Stability against breakup of a biexciton with hole masses 5 and 1 and electron mass 5 in a plane

Four point charges move in a continuous plane, with H = Σ pᵢ²/2mᵢ + Σᵢ<ⱼ qᵢqⱼ/rᵢⱼ and ħ = 1. Particles 1 to 4 have charges +1, −1, −1, +1 and masses 5, 5, 5, 1. E is the bottom of the spectrum, at zero total momentum, with identical particles symmetric in space. Labels such as 12 name groups of particles. Is there a bound state, and by how much?

All bounds are rounded outwards (lower ones down, upper ones up), with T and the required −V rounded up. Percentages come from the printed numbers and, except the first trial function's, are rounded down.

By the HVZ theorem the continuum starts at the lowest breakup into two fragments. A trial energy proves binding only against lower bounds on those. A fragment with no attraction counts as 0, and a pair with attraction −g/r and ν = 1/mᵢ + 1/mⱼ has −2g²/ν. Triples are bounded below by a verified local energy (Barta) or by their pairs. Upper bounds come from Gaussians or from their own breakups. Rounded outwards:
12, 13: g = 1, ν = 0.4, energy −5
24, 34: g = 1, ν = 1.2, energy [−1.6667, −1.6666]
123: [−5.6523, −5.6079], at least 12% below its pair 12
124, 134: [−5.0075, −5.0000], not shown to be below its pair 12
234: [−1.9795, −1.9627], at least 17% below its pair 24

The breakups, up to symmetry, are:
fragments | their charges | energy
12 + 34 | 0, 0 | [−6.6667, −6.6666]
123 + 4 | −1, +1 | [−5.6523, −5.6079]
124 + 3 | +1, −1 | [−5.0075, −5.0000]
234 + 1 | −1, +1 | [−1.9795, −1.9627]
14 + 23 | +2, −2 | 0
The lowest is 12 + 34.

A first trial function is exp(−Σ aᵢⱼrᵢⱼ²), with a₁₂ = a₁₃ = 4.2, a₂₄ = a₃₄ = 0.49 and the rest zero. Its kinetic energy is Σaν ≈ (2 × 4.2 × 0.4 + 2 × 0.49 × 1.2) ≈ 4.54. Each ⟨1/r⟩ is √(2π/Ω), where Ω is the pair's resistance in a network of conductances aᵢⱼ: Ω₁₂ = Ω₁₃ = 0.2257, Ω₁₄ = 1.139, Ω₂₃ = 0.4264, Ω₂₄ = Ω₃₄ = 1.127. The potential energy is −2 × 5.276 + 2.349 + 3.839 − 2 × 2.361 ≈ −9.09. The total, about −4.55, is 32% short of −6.6667.

Sums of such Gaussians, symmetrized and with every aᵢⱼ locally optimized as a random search adds terms, under a growing cap on their widths, give in ball arithmetic the upper bounds U. Margins are relative, and rounded down.
Gaussians | U | margin below −6.6667 | seconds
1 | −5.57 | −16.5% | 0.02
3 | −6.70 | 0.499% | 0.07
8 | −7.17 | 7.54% | 0.3
20 | −7.3203 | 9.80% | 1.1
60 | −7.3524 | 10.2% | 2.8
200 | −7.3550 | 10.3% | 11

U first passes −6.6667 with three Gaussians. The system is bound, by at least 0.688. A separate splitting of H into triples gives E ≥ −8.336, so the binding energy is at most 1.67.

In the last trial state (⟨1/r⟩ is rounded so as to raise the energy, and ⟨r⟩ is uncertified):
pairs | qᵢqⱼ | ⟨1/r⟩ | ⟨r⟩ | ⟨r⟩ of the pair alone
12, 13 | −1 | 7.1750 | 0.324 | 0.200
14 | +1 | 2.3456 | 0.700 | –
23 | +1 | 3.1600 | 0.484 | –
24, 34 | −1 | 2.9326 | 0.649 | 0.600
Its potential energy is thus V ≤ −14.709, and its kinetic energy is found to be T ≤ 13.491/m₁ + 7.9207/m₂ + 7.9207/m₃ + 1.4887/m₄. For other masses the same state, best dilated, gives E ≤ −V²/(4T). That proves binding if it's below each breakup whose fragments don't have opposite charges, since a 1/r tail binds any that do. For example:
change | T | E ≤ | those breakups ≥ | verdict
m₁ × 0.8 | 8.0298 | −6.735 | −6.112 (12 + 34) | bound
m₁ × 1.25 | 6.8156 | −7.936 | −7.223 (12 + 34) | bound
m₂ × 0.8 | 7.7513 | −6.978 | −6.600 (13 + 24) | bound
m₂ × 1.25 | 7.0384 | −7.684 | −7.223 (12 + 34) | bound
m₄ × 0.8 | 7.7274 | −6.999 | −6.380 (12 + 34) | bound
m₄ × 1.25 | 7.0575 | −7.663 | −7.000 (12 + 34) | bound
m₂ and m₃ × 0.8 | 8.1473 | −6.638 | −6.045 (12 + 34) | bound
m₂ and m₃ × 1.25 | 6.7216 | −8.046 | −7.280 (12 + 34) | bound
At the original masses it's enough that −V ≥ 14.005 > √(4 × 7.3552 × 6.6667). The repulsions add up to at most 5.506 and can only raise thresholds, so they could all be 12% stronger.